Delsarte–Yudin bounds for 79 particles on the sphere S³ with the double-Gaussian potential exp(−2.5r²) − 0.5 exp(−7.5r²)

N = 79 classical particles lie on the unit sphere in ℝ⁴, and r is the chord between two. The energy E sums exp(−2.5r²) − 0.5 exp(−7.5r²) over all 3081 pairs, and E₀ is its minimum. Particles may coincide.

Bounds are rounded outwards (lower ones down, upper ones up). Gaps and the slack on the trial come from the printed bounds, and shares of the slack are rounded so that they add up.

Write exp(−2.5r²) − 0.5 exp(−7.5r²) as f(t), with t = x·y = 1 − r²/2. The zonal polynomials of S³ are P₁ = t, P₂ = (4t² − 1)/3, P₃ = 2t³ − t, P₄ = (16t⁴ − 12t² + 1)/5, P₅ = (16t⁵ − 16t³ + 3t)/3, … By the addition theorem, each structure factor S_k = 1 + (2/79) Σ_pairs P_k(t) is a sum of squares. For h = Σ c_k P_k,
E = 3120.5 c₀ − 39.5 h(1) + Σ_pairs (f − h) + 39.5 Σ_(k≥1) c_k S_k,
so E₀ ≥ 3120.5 c₀ − 39.5 h(1) if h ≤ f and c₁, c₂, … ≥ 0. Numerically f = 0.0589 + 0.165 P₁ + 0.205 P₂ + 0.156 P₃ + 0.0717 P₄ + 0.00358 P₅ − 0.0308 P₆ − 0.0387 P₇ − 0.0332 P₈ + … The negative P₆ term rules out h = f.

Linear programs find h, and interval arithmetic proves h ≤ f. The dual optimum (uncertified) gives a particle w partners at each contact point t, and its first negative S_k shows the least degree worth trying next.
degree | t (w) with w ≥ 0.01 | f(t) | lower bound | next S_k ≤ −0.002 (k ≤ 20) | seconds
1 | −0.013 (78) | 0.006 | 19 | S₂ = −25 | 0.06
2 | −1 (15.4), 0.231 (62.6) | 5×10⁻⁵, 0.021 | 52.7 | S₃ = −27 | 0.06
3 | −0.51 (38.4), 0.47 (39.6) | 0.001, 0.07 | 110.9 | S₄ = −14 | 0.07
4 | −1 (4.4), −0.379 (37.2), 0.44 (34), 1 (2.5) | 5×10⁻⁵, 0.001, 0.061, 0.5 | 131.97 | S₅ = −3.2 | 0.06
5 | −1 (4), −0.408 (35.6), 0.408 (35.6), 1 (3) | 5×10⁻⁵, 0.001, 0.052, 0.5 | 132.25 | – | 0.06

The best of 300 descents puts the particles on 20 sites, to within r = 0.02: 1 site holding 5, 17 sites holding 4 and 2 sites holding 3. Between sites t runs from −0.999 to 0.482. Its S_k start 0.0038, 0.013, 0.016, 0.54, 0.27, 17, 0.18, 2.3. Its verified energy gives 132.25 ≤ E₀ ≤ 134.09. Random positions average 181.46, so the correlation energy (the amount that the upper bound saves) is 47.37. Relative to the correlation energy, the gap is 243% at degree 1, 172% at 2, 49% at 3, 4.5% at 4 and 3.9% at 5.

A short certificate is exactly
h = 0.048619 + 0.13733 P₁ + 0.16067 P₂ + 0.11265 P₃ + 0.04073 P₄,
with h ≤ f proved on 11 subintervals. It has h(1) = 0.499999 against f(1) = 0.5, so E₀ ≥ 131.96. Its slack on the trial is 2.13. From unrounded values, the S_k supply 49.0% of that, including S₂ (3.9%), S₃ (3.4%) and S₄ (40.7%). The table shares out the rest, assigning the trial's pairs to the nearest local minimum of f − h.
t | P₁, P₂, P₃, P₄ | f | h | pairs | share of slack
−1 | −1, 1, −1, 1 | 0.000045 | 0.000039 | 156 | 1.0%
−0.379 | −0.379, −0.142, 0.27, −0.079 | 0.001013 | 0.001009 | 1403 | 16.3%
0.44 | 0.44, −0.075, −0.27, −0.145 | 0.060698 | 0.060694 | 1404 | 33.7%
1 | 1, 1, 1, 1 | 0.500000 | 0.499999 | 118 | under 0.1%

The same h gives E₀ ≥ 0.0243095N² − 0.2499995N for every N.
N | lower | trial's sites × occupancy | upper
77 | 124.88 | 10×4 + 11×3 + 2×2 | 128.42
78 | 128.39 | 1×5 + 10×4 + 11×3 | 131.17
79 | 131.96 | 1×5 + 17×4 + 2×3 | 134.09
80 | 135.58 | 15×4 + 6×3 + 1×2 | 138.35
81 | 139.24 | 2×5 + 12×4 + 7×3 + 1×2 | 142.52

Must particles come close? If all pairs have r ≥ r₀, h ≤ f is only needed there, and degree 20 gives E ≥ 132.34 for r₀ = 0.02, E ≥ 132.83 for r₀ = 0.05 and E ≥ 134.52 for r₀ = 0.1. The last exceeds the upper bound, so every ground state has a pair with r < 0.1.